Ising model on the body-centred tetragonal lattice, with J₁, J₂, J₃ and J₆

The infinite body-centred tetragonal lattice consists of the integer points (x, y, z) with all three coordinates even or all odd, with metric R² = x² + y² + 3z². Each site has a spin σ = ±1, and H = Σ J σᵢσⱼ, counting each pair once, with couplings labelled by symmetry class.

class | R² | example | pairs per site
1 | 4 | (0,0,0) to (2,0,0) | 2
2 | 5 | (0,0,0) to (1,1,1) | 4
3 | 8 | (0,0,0) to (2,2,0) | 2
6 | 16 | (0,0,0) to (2,0,2), Δz = ±2 | 4

Bound the ground-state energy per site, E₀, for (J₁, J₂, J₃, J₆) = (8, 7, 6, 1), (−3, 2, 2, 1), (12, 10, 9, −2), (5, −5, 3, −1) and (−10, −9, 4, 5).

With spatial averages C = ⟨σᵢσⱼ⟩, the energy per site is E = 2J₁C₁ + 4J₂C₂ + 2J₃C₃ + 4J₆C₆. An inequality that holds in every state of a small cluster can be averaged over all the cluster's symmetry images. That makes it a linear constraint on these moments in any configuration, periodic or not. Below, a, b, c, … are the values on a cluster's sites, in order, and brackets give the classes of their pairs. Each step adds a constraint that the last optimum violates, and minimizes E again. The steps were picked from a wider search, with the final certificate known.

For (8, 7, 6, 1), E = 16C₁ + 28C₂ + 12C₃ + 4C₆. Term by term, E ≥ −60 at the moments (C₁, C₂, C₃, C₆) = (−1, −1, −1, −1).
On the triangle a (0,0,0), b (2,0,0), c (1,1,1) [ab in class 1; ac, bc in 2], ⟨(a+b+c)²⟩ = 3 + 2C₁ + 4C₂ ≥ 1, as the sum is odd, so L₁ = 1 + C₁ + 2C₂ ≥ 0. It was −2 at the last optimum; now linear programming gives E ≥ −32 at (−1, 0, −1, −1).
On the triangle a (2,0,0), b (0,2,0), c (0,0,2) [ab in 3; ac, bc in 6], (a+b+c)² ≥ 1 gives L₂ = 1 + C₃ + 2C₆ ≥ 0. It was −2; now E ≥ −28 at (−1, 0, −1, 0).
On (0,0,0), (2,0,0), (0,2,0) [ab, ac in 1; bc in 3], (a+b+c)² ≥ 1 gives L₃ = 1 + 2C₁ + C₃ ≥ 0. It was −2; now E ≥ −26 at (0, −1/2, −1, 0).
On (0,0,0), (2,2,0), (1,1,1) [ac, bc in 2; ab in 3], (a+b+c)² ≥ 1 gives L₄ = 1 + 2C₂ + C₃ ≥ 0. It was −1; now E ≥ −20 at (−1/3, −1/3, −1/3, −1/3).
On a (0,0,0), b (2,0,0), c (0,2,0), d (2,2,0), e (1,1,1) [ab, ac, bd, cd in 1; ae, be, ce, de in 2; ad, bc in 3], ⟨(a+b+c+d+e)²⟩ = 5 + 8C₁ + 8C₂ + 4C₃ ≥ 1, so L₅ = 1 + 2C₁ + 2C₂ + C₃ ≥ 0. It was −2/3; now E ≥ −16 at (0, −1/2, 0, −1/2).
On (0,0,0), (1,1,1), (2,0,2) [ab, bc in 2; ac in 6], (a+b+c)² ≥ 1 gives L₆ = 1 + 2C₂ + C₆ ≥ 0. It was −1/2; now E ≥ −44/3 at (0, −1/3, −1/3, −1/3).
On a (0,0,0), b (2,2,0), c (1,1,1), d (2,0,2), e (0,2,2) [ac, bc, cd, ce in 2; ab, de in 3; ad, ae, bd, be in 6], ⟨(a+b+c+d+e)²⟩ = 5 + 8C₂ + 4C₃ + 8C₆ ≥ 1, so L₇ = 1 + 2C₂ + C₃ + 2C₆ ≥ 0. It was −2/3; now E ≥ −14 at (0, −1/2, 0, 0).
The certificate is E + 14 = 2L₁ + 3L₄ + 7L₅ + 2L₇, in which no term is negative. From above, a search of periodic cells suggests σ = −1 only where 3x − y ≡ 0, 2 mod 8 (4-site cell). Per cell 4 of 8, 12 of 16, 4 of 8 and 8 of 16 pairs are antiparallel, which matches the optimum, so E₀ = −14.
Relative to the ordering energy (a uniformly random configuration’s energy minus this one’s), 14, the gap went 329%, 129%, 100%, 86%, 43%, 14%, 4.8%, 0, and dropping one constraint reopens it to 43% (L₄), 33% (L₅) or 4.8% (L₇). Dropping just L₁ costs nothing. For general couplings the multipliers are 2J₂ − 2J₃ on L₁, J₂ + J₃ − J₁ − 2J₆ on L₄, J₁ − J₂ + J₃ on L₅ and 2J₆ on L₇. Varying J₆ alone, the proof holds for 0 ≤ J₆ ≤ 5/2. Above 5/2 the structure is beaten by σ = −1 only where x − y ≡ 0 mod 4 (2-site cell), with moments (−1, 0, 1, −1).

For (−3, 2, 2, 1), E = −6C₁ + 8C₂ + 4C₃ + 4C₆. With L₁ to L₇, E ≥ −10 at (1, −1/2, 0, 0).
On the sites of L₃, (b+c−a)² ≥ 1 gives L₈ = 1 − 2C₁ + C₃ ≥ 0. It was −1; now E ≥ −7 at (1/2, −1/2, 0, 0).
The certificate is E + 7 = (1/2)L₄ + 3L₆ + (1/2)L₇ + 3L₈. Take σ = −1 only where 3x − z ≡ 0, 2 mod 8 (4-site cell). Per cell 2 of 8, 12 of 16, 4 of 8 and 8 of 16 pairs are antiparallel, which matches the optimum, so E₀ = −7.
Relative to the ordering energy, 7, the gap went 43%, 0, and dropping one constraint reopens it to 4.8% (L₄), 43% (L₆), 4.8% (L₇) or 43% (L₈). For general couplings the multipliers are (J₁ + 2J₂ + 2J₃ − 4J₆)/2 on L₄, 2J₂ − J₁ − 2J₃ on L₆, (J₁ − 2J₂ + 2J₃ + 4J₆)/2 on L₇ and −J₁ on L₈. Varying J₂ alone, the proof holds for 3/2 ≤ J₂ ≤ 5/2. Below 3/2 the structure is beaten by σ = −1 only where z ≡ 0, 1 mod 4 (4-site cell), with moments (1, 0, 1, −1). Above 5/2 it is beaten by σ = −1 only where x ≡ 0 mod 2 (2-site cell), with moments (1, −1, 1, 1).

For (12, 10, 9, −2), E = 24C₁ + 40C₂ + 18C₃ − 8C₆. With L₁ to L₈, E ≥ −28 at (0, −1/2, 0, 1).
On the sites of L₂, (a+b−c)² ≥ 1 gives L₉ = 1 + C₃ − 2C₆ ≥ 0. It was −1; now E ≥ −24 at (0, −1/2, 0, 1/2).
On a (0,0,0), b (2,0,0), c (0,2,0), d (1,−1,1), e (−1,1,1), f (1,1,1), g (0,0,2), add these lines, whose means follow the arrows:
  ab + ac + df + ef → 4C₁
  2af + ad + ae + bf + cf + dg + eg → 8C₂
  bc + de → 2C₃
  −(bg + cg) → −2C₆
Over 2⁷ states the least sum is −4, so L₁₀ = 2 + 2C₁ + 4C₂ + C₃ − C₆ ≥ 0. It was −1/2; now E ≥ −22 at (0, −1/3, −1/3, 1/3).
The certificate is E + 22 = 4L₄ + 8L₅ + 2L₉ + 4L₁₀. Take σ = −1 only where 3x + 2y + 3z ≡ 0, 2, 6 mod 12 (6-site cell). Per cell 6 of 12, 16 of 24, 8 of 12 and 8 of 24 pairs are antiparallel, which matches the optimum, so E₀ = −22.
Relative to the ordering energy, 22, the gap went 27%, 9.1%, 0, and dropping one constraint reopens it to 7.3% (L₄), 15% (L₅), 18% (L₉) or 9.1% (L₁₀). The simpler choice of σ = −1 only where 3x − y ≡ 0, 2 mod 8 (4-site cell) has moments (0, −1/2, 0, 0), so the certificate's nonzero term is L₉ = 1, and it lies 2·1 = 2 above the lower bound.

For (5, −5, 3, −1), E = 10C₁ − 20C₂ + 6C₃ − 4C₆. With L₁ to L₁₀, E ≥ −28 at (−1, 1, 1, 1).
On the sites of L₁, (a+b−c)² ≥ 1 gives L₁₁ = 1 + C₁ − 2C₂ ≥ 0. It was −2; now E ≥ −16 at (0, 1/2, −1, 0).
On the sites of L₄, (a+b−c)² ≥ 1 gives L₁₂ = 1 − 2C₂ + C₃ ≥ 0. It was −1; now E ≥ −40/3 at (−1/3, 1/3, −1/3, 1/3).
On the sites of L₅, ⟨(a+b+c+d−e)²⟩ = 5 + 8C₁ − 8C₂ + 4C₃ ≥ 1, so L₁₃ = 1 + 2C₁ − 2C₂ + C₃ ≥ 0. It was −2/3; now E ≥ −12 at (0, 1/2, 0, 1/2).
On the sites of L₁₀, add:
  ab + ac + df + ef → 4C₁
  −(ad + ae + bf + cf + dg + eg) − 2af → −8C₂
  bc + de → 2C₃
  −(bg + cg) → −2C₆
Over 2⁷ states the least sum is −4, so L₁₄ = 2 + 2C₁ − 4C₂ + C₃ − C₆ ≥ 0. It was −1/2; now E ≥ −10 at (0, 1/2, 0, 0).
The certificate is E + 10 = L₁₂ + L₁₃ + 4L₁₄. Take σ = −1 only where x − y ≡ 0, 2 mod 8 (4-site cell). Per cell 4 of 8, 4 of 16, 4 of 8 and 8 of 16 pairs are antiparallel, which matches the optimum, so E₀ = −10.
Relative to the ordering energy, 10, the gap went 180%, 60%, 33%, 20%, 0, and dropping one constraint reopens it to 6.7% (L₁₂), 6.7% (L₁₃) or 20% (L₁₄). The simpler choice of σ = +1 everywhere has moments (1, 1, 1, 1), so the certificate's nonzero term is L₁₃ = 2, and it lies 2 above the lower bound.

For (−10, −9, 4, 5), E = −20C₁ − 36C₂ + 8C₃ + 20C₆. With L₁ to L₁₄, E ≥ −68 at (1, 1, 1, −1).
On the sites of L₆, (a−b+c)² ≥ 1 gives L₁₅ = 1 − 2C₂ + C₆ ≥ 0. It was −2; now E ≥ −32 at (1, 0, 1, −1).
The certificate is E + 32 = L₂ + 7L₈ + 18L₁₅ + 6(1 − C₁). Take σ = −1 only where z ≡ 0, 1 mod 4 (4-site cell). Per cell 0 of 8, 8 of 16, 0 of 8 and 16 of 16 pairs are antiparallel, which matches the optimum, so E₀ = −32.
Relative to the ordering energy, 32, the gap went 113%, 0, and dropping one constraint reopens it to 29% (L₈) or 113% (L₁₅). Dropping just L₂ costs nothing. As C₆ = −1 + (1/2)L₂ − (1/2)L₈ + (1 − C₁), and C₆ ≥ −1 always, any configuration within ε of E₀ has −1 ≤ C₆ ≤ −1 + (1/2)ε.

The searches whose results were kept took 1 s.